Envelope bounds from Coulomb and oscillator tangents

(a) A particle in three dimensions has H = −∇² + V with V = r^(3/2)/2 + √r − 1/r (ħ²/2m = 1). E(n, ℓ) is the level with n radial nodes and angular momentum ℓ. Enclose E(0, 2), E(1, 5) and E(2, 1).
(b) As in (a), with V = r^(3/2) + √r − 1/r.
(c) As in (a), with V = 2r^(3/2) + √r − 1/r.

Bounds are rounded outwards (lower ones down, upper ones up). Percentage gaps come from the rounded numbers as printed.

(a) Here V′ = 3√r/4 + 1/(2√r) + 1/r², and
  (r²V′)′ = 3√r/4 + 15r^(3/2)/8 ≥ 0
  (V′/r)′ = −3/(4r^(5/2)) − 3/(8r^(3/2)) − 3/r⁴ ≤ 0
So V is convex in −1/r and concave in r². It lies above each tangent A − Z/r, with levels A − Z²/(2n + 2ℓ + 2)², and below each tangent B + ω²r², with levels B + ω(4n + 2ℓ + 3).

E(0, 2). The best Coulomb contact solves r³V′ = 18, near r = 2.22. At r = 9/4, Z = r²V′ = 1073/128 and A = V + rV′ = 207/32, so E ≥ 207/32 − (1073/768)² > 4.51. For the oscillator r³V′ = 49/2 near 2.45. At r = 64/25, ω² = V′/(2r) = 170505/524288 and B = V − rV′/2 = 18017/16000, so E ≤ 18017/16000 + 7√(170505/524288) < 5.12.

E(1, 5). The best Coulomb contact solves r³V′ = 98, near r = 3.80. At r = 361/100, Z = r²V′ = 9200097/400000 and A = V + rV′ = 9139/800, so E ≥ 9139/800 − (9200097/5600000)² > 8.72. For the oscillator r³V′ = 289/2 near 4.28. At r = 4, ω² = V′/(2r) = 29/128 and B = V − rV′/2 = 17/8, so E ≤ 17/8 + 17√(29/128) = 17/8 + 17√58/16 < 10.22.

E(2, 1). The best Coulomb contact solves r³V′ = 32, near r = 2.67. At r = 25/9, Z = r²V′ = 4199/324 and A = V + rV′ = 895/108, so E ≥ 895/108 − (4199/2592)² > 5.66. For the oscillator r³V′ = 169/2 near 3.63. At r = 4, ω² = V′/(2r) = 29/128 and B = V − rV′/2 = 17/8, so E ≤ 17/8 + 13√(29/128) = 17/8 + 13√58/16 < 8.32.

The bounds, and their gap as a share of the state's kinetic energy, are
level | lower | upper | numerical (uncertified) | kinetic energy (uncertified) | gap
E(0, 2) | 4.51 | 5.12 | 4.963 | 2.02 | 30%
E(1, 5) | 8.72 | 10.22 | 9.953 | 3.89 | 39%
E(2, 1) | 5.66 | 8.32 | 7.788 | 3.14 | 85%

(b) Here V′ = 3√r/2 + 1/(2√r) + 1/r², and
  (r²V′)′ = 3√r/4 + 15r^(3/2)/4 ≥ 0
  (V′/r)′ = −3/(4r^(5/2)) − 3/(4r^(3/2)) − 3/r⁴ ≤ 0
So V is convex in −1/r and concave in r².

E(0, 2). The best Coulomb contact solves r³V′ = 18, near r = 1.88. At r = 49/25, Z = r²V′ = 32623/3125 and A = V + rV′ = 224/25, so E ≥ 224/25 − (32623/18750)² > 5.93. For the oscillator r³V′ = 49/2 near 2.08. At r = 49/25, ω² = V′/(2r) = 163115/235298 and B = V − rV′/2 = 11891/12250, so E ≤ 11891/12250 + 7√(163115/235298) < 6.80.

E(1, 5). The best Coulomb contact solves r³V′ = 98, near r = 3.18. At r = 49/16, Z = r²V′ = 57957/2048 and A = V + rV′ = 2051/128, so E ≥ 2051/128 − (57957/28672)² > 11.93. For the oscillator r³V′ = 289/2 near 3.57. At r = 121/36, ω² = V′/(2r) = 1639863/3543122 and B = V − rV′/2 = 258143/104544, so E ≤ 258143/104544 + 17√(1639863/3543122) < 14.04.

E(2, 1). The best Coulomb contact solves r³V′ = 32, near r = 2.26. At r = 9/4, Z = r²V′ = 901/64 and A = V + rV′ = 171/16, so E ≥ 171/16 − (901/512)² > 7.59. For the oscillator r³V′ = 169/2 near 3.04. At r = 25/9, ω² = V′/(2r) = 16479/31250 and B = V − rV′/2 = 2521/1350, so E ≤ 2521/1350 + 13√(16479/31250) < 11.31.

The bounds, and their gap as a share of the state's kinetic energy, are
level | lower | upper | numerical (uncertified) | kinetic energy (uncertified) | gap
E(0, 2) | 5.93 | 6.80 | 6.606 | 2.82 | 31%
E(1, 5) | 11.93 | 14.04 | 13.695 | 5.58 | 38%
E(2, 1) | 7.59 | 11.31 | 10.654 | 4.48 | 83%

(c) Here V′ = 3√r + 1/(2√r) + 1/r², and
  (r²V′)′ = 3√r/4 + 15r^(3/2)/2 ≥ 0
  (V′/r)′ = −3/(4r^(5/2)) − 3/(2r^(3/2)) − 3/r⁴ ≤ 0
So V is convex in −1/r and concave in r².

E(0, 2). The best Coulomb contact solves r³V′ = 18, near r = 1.58. At r = 25/16, Z = r²V′ = 11399/1024 and A = V + rV′ = 745/64, so E ≥ 745/64 − (11399/6144)² > 8.19. For the oscillator r³V′ = 49/2 near 1.74. At r = 16/9, ω² = V′/(2r) = 10809/8192 and B = V − rV′/2 = 1159/864, so E ≤ 1159/864 + 7√(10809/8192) < 9.39.

E(1, 5). The best Coulomb contact solves r³V′ = 98, near r = 2.64. At r = 64/25, Z = r²V′ = 107829/3125 and A = V + rV′ = 572/25, so E ≥ 572/25 − (107829/43750)² > 16.80. For the oscillator r³V′ = 289/2 near 2.96. At r = 25/9, ω² = V′/(2r) = 61083/62500 and B = V − rV′/2 = 8167/2700, so E ≤ 8167/2700 + 17√(61083/62500) < 19.84.

E(2, 1). The best Coulomb contact solves r³V′ = 32, near r = 1.89. At r = 16/9, Z = r²V′ = 1201/81 and A = V + rV′ = 374/27, so E ≥ 374/27 − (1201/648)² > 10.41. For the oscillator r³V′ = 169/2 near 2.53. At r = 9/4, ω² = V′/(2r) = 815/729 and B = V − rV′/2 = 103/48, so E ≤ 103/48 + 13√(815/729) < 15.90.

The bounds, and their gap as a share of the state's kinetic energy, are
level | lower | upper | numerical (uncertified) | kinetic energy (uncertified) | gap
E(0, 2) | 8.19 | 9.39 | 9.144 | 4.02 | 30%
E(1, 5) | 16.80 | 19.84 | 19.373 | 8.11 | 37%
E(2, 1) | 10.41 | 15.90 | 15.025 | 6.47 | 85%